The total spin of the ground state of a Heisenberg magnet on a square with a triangular roof

Site i has spin sᵢ and spin vector Sᵢ (ħ = 1). How large can the total spin of a ground state be, and how much does a larger spin cost?
  (a) H = 5S₁·S₂ + 5S₁·S₄ + 2S₁·S₅ + 5S₂·S₃ + 2S₂·S₅ + 5S₃·S₄, with spin 1/2 on sites 1 and 2; 1 on sites 3, 4 and 5
  (b) H = S₁·S₂ + S₁·S₄ + 2S₁·S₅ + S₂·S₃ + 2S₂·S₅ + 2S₃·S₄, with spin 1 on sites 1, 2 and 5; 1/2 on sites 3 and 4
  (c) H = S₁·S₂ + S₁·S₄ + S₁·S₅ + S₂·S₃ + S₂·S₅ + S₃·S₄, with all spins 1

(a) First take the state with
  S₂ + S₄ (spin 3/2) and S₁ + S₃ (spin 3/2) coupled to spin 0, with scalar product −15/4
  S₅ᶻ = 1
In a group of sites at its largest spin p, Sᵢ acts as sᵢ/p times the group's spin, and an inner bond gives sᵢsⱼ. A bond between separate factors of the state gives ⟨Sᵢᶻ⟩⟨Sⱼᶻ⟩. This gives ⟨H⟩ = 5·(−5/12) + 5·(−5/6) + 5·(−5/6) + 5·(−5/3) = −75/4 = −18.75.

If the spins of two groups of sites add up to p ≥ q, the scalar product of their spin vectors is at least −q(p + 1). Over all pairs of a group with total spin S, Σ Sᵢ·Sⱼ = [S(S+1) − Σ sᵢ(sᵢ+1)]/2. Two groups of sites whose spins add up to p and q have, at total spin S, a scalar product of at least [S(S+1) − p(p+1) − q(q+1)]/2. When a block's field μ equals one of its allowed values of S, S(S+1)/2 − μS is least there. A multiplet of spin 2 or more has a member with Σᵢ Sᵢᶻ ≥ 2. On it, write H as the sum of the left sides in
  (13/5)(−S₅ᶻ) ≥ −13/5
  (6/5)S₁·S₄ ≥ −(6/5)·(1/2)·2 = −6/5
  (4/5)[S₁·S₅ − (3/2)(S₁ + S₅)ᶻ] ≥ (4/5)[(15/4 − 3/4 − 2)/2 − 9/4] = −7/5
  (6/5)S₂·S₃ ≥ −6/5
  (4/5)[S₂·S₅ − (3/2)(S₂ + S₅)ᶻ] ≥ −7/5
  (6/5)[S₃·S₄ − 2(S₃ + S₄)ᶻ] ≥ (6/5)[(6 − 2·2)/2 − 4] = −18/5
  (19/5)[(S₁ + S₃)·(S₂ + S₄) − (S₁ + S₂ + S₃ + S₄)ᶻ] ≥ (19/5)[(2 − 2·(15/4))/2 − 1] = −57/4
  (6/5)[S₁·S₂ + S₁·S₅ + S₂·S₅ − (S₁ + S₂ + S₅)ᶻ] ≥ (6/5)[(2 − 2·(3/4) − 2)/2 − 1] = −21/10
  (31/5)Σᵢ Sᵢᶻ ≥ 62/5
The shared terms add up: −13/5 − (4/5)·(3/2) − (4/5)·(3/2) − 6/5 + 31/5 = 0 for S₅ᶻ; 6/5 + 19/5 = 5 for S₁·S₄, S₂·S₃, S₃·S₄; 4/5 + 6/5 = 2 for S₁·S₅, S₂·S₅; −(4/5)·(3/2) − 19/5 − 6/5 + 31/5 = 0 for S₁ᶻ, S₂ᶻ; −(6/5)·2 − 19/5 + 31/5 = 0 for S₃ᶻ, S₄ᶻ; 19/5 + 6/5 = 5 for S₁·S₂. So its energy is at least −15.35.

Every ground state therefore has spin at most 1, and reaching spin 2 costs at least −307/20 + 75/4 = 17/5 = 3.4. Numerically (uncertified) the two energies are −18.907 and −13.260, so that is 60% of the true cost.

(b) First take the state with
  S₅ and S₁ + S₂ (spin 2) coupled to spin 1 up, with scalar product −3 and ⟨S₁ᶻ⟩ = ⟨S₂ᶻ⟩ = 3/4, ⟨S₅ᶻ⟩ = −1/2
  the singlet S₃·S₄ = −3/4
The moments follow from a rule: if spins p and q are coupled to total spin S with Sᶻ = S, the first has the mean z component [S(S+1) + p(p+1) − q(q+1)]/(2S + 2). This gives ⟨H⟩ = 1 + 2·(−3/2) + 2·(−3/2) + 2·(−3/4) = −13/2 = −6.5.

A multiplet of spin 2 or more has a member with Σᵢ Sᵢᶻ ≥ 2. On it, write H as the sum of the left sides in
  (1/2)[S₁·S₄ − (3/2)(S₁ + S₄)ᶻ] ≥ (1/2)[(15/4 − 2 − 3/4)/2 − 9/4] = −7/8
  (1/2)[S₂·S₃ − (3/2)(S₂ + S₃)ᶻ] ≥ −7/8
  2[S₃·S₄ − (S₃ + S₄)ᶻ] ≥ 2[(2 − 2·(3/4))/2 − 1] = −3/2
  (1/2)[S₁·(S₄ + S₅) − (3/2)(S₁ + S₄ + S₅)ᶻ] ≥ (1/2)[(15/4 − 2 − 15/4)/2 − 9/4] = −13/8
  (1/2)[S₂·(S₃ + S₅) − (3/2)(S₂ + S₃ + S₅)ᶻ] ≥ −13/8
  (1/2)S₅·(S₁ + S₂) ≥ −(1/2)·1·3 = −3/2
  S₁·S₂ + S₁·S₅ + S₂·S₅ − 2(S₁ + S₂ + S₅)ᶻ ≥ (6 − 3·2)/2 − 4 = −4
  (7/2)Σᵢ Sᵢᶻ ≥ 7
Here 1/2 + 1/2 = 1 for S₁·S₄, S₂·S₃; −(1/2)·(3/2) − (1/2)·(3/2) − 1·2 + 7/2 = 0 for S₁ᶻ, S₂ᶻ, S₅ᶻ; −(1/2)·(3/2) − 2 − (1/2)·(3/2) + 7/2 = 0 for S₄ᶻ, S₃ᶻ; 1/2 + 1/2 + 1 = 2 for S₁·S₅, S₂·S₅. So its energy is at least −5.

Every ground state therefore has spin at most 1, and reaching spin 2 costs at least −5 + 13/2 = 3/2 = 1.5. Numerically the two energies are −7.271 and −3.875, so that is 44% of the true cost.

(c) First take the state with
  S₂ + S₄ (spin 2) and S₁ + S₃ (spin 2) coupled to spin 0, with scalar product −6
  S₅ᶻ = 1
This gives ⟨H⟩ = −3/2 − 3/2 − 3/2 − 3/2 = −6.

A multiplet of spin 3 or more has a member with Σᵢ Sᵢᶻ ≥ 3. On it, write H as the sum of the left sides in
  (1/2)[S₃·S₄ − 2(S₃ + S₄)ᶻ] ≥ (1/2)[(6 − 2·2)/2 − 4] = −3/2
  (1/2)[S₁·(S₄ + S₅) − 2(S₁ + S₄ + S₅)ᶻ] ≥ (1/2)[(6 − 2 − 6)/2 − 4] = −5/2
  (1/2)[S₂·(S₃ + S₅) − 2(S₂ + S₃ + S₅)ᶻ] ≥ −5/2
  (1/2)[(S₁ + S₃)·(S₂ + S₄) − 2(S₁ + S₂ + S₃ + S₄)ᶻ] ≥ (1/2)[(6 − 2·6)/2 − 4] = −7/2
  (1/2)[S₁·S₂ + S₁·S₅ + S₂·S₅ − 2(S₁ + S₂ + S₅)ᶻ] ≥ (1/2)[(6 − 3·2)/2 − 4] = −2
  3Σᵢ Sᵢᶻ ≥ 9
Here 1/2 + 1/2 = 1 for S₃·S₄, S₁·S₄, S₁·S₅, S₂·S₃, S₂·S₅, S₁·S₂; −(1/2)·2 − (1/2)·2 − (1/2)·2 + 3 = 0 for S₃ᶻ, S₄ᶻ, S₁ᶻ, S₅ᶻ, S₂ᶻ. So its energy is at least −3.

Every ground state therefore has spin at most 2, and reaching spin 3 costs at least −3 + 6 = 3. Numerically the two energies are −6.620 and −2.209, so that is 68% of the true cost.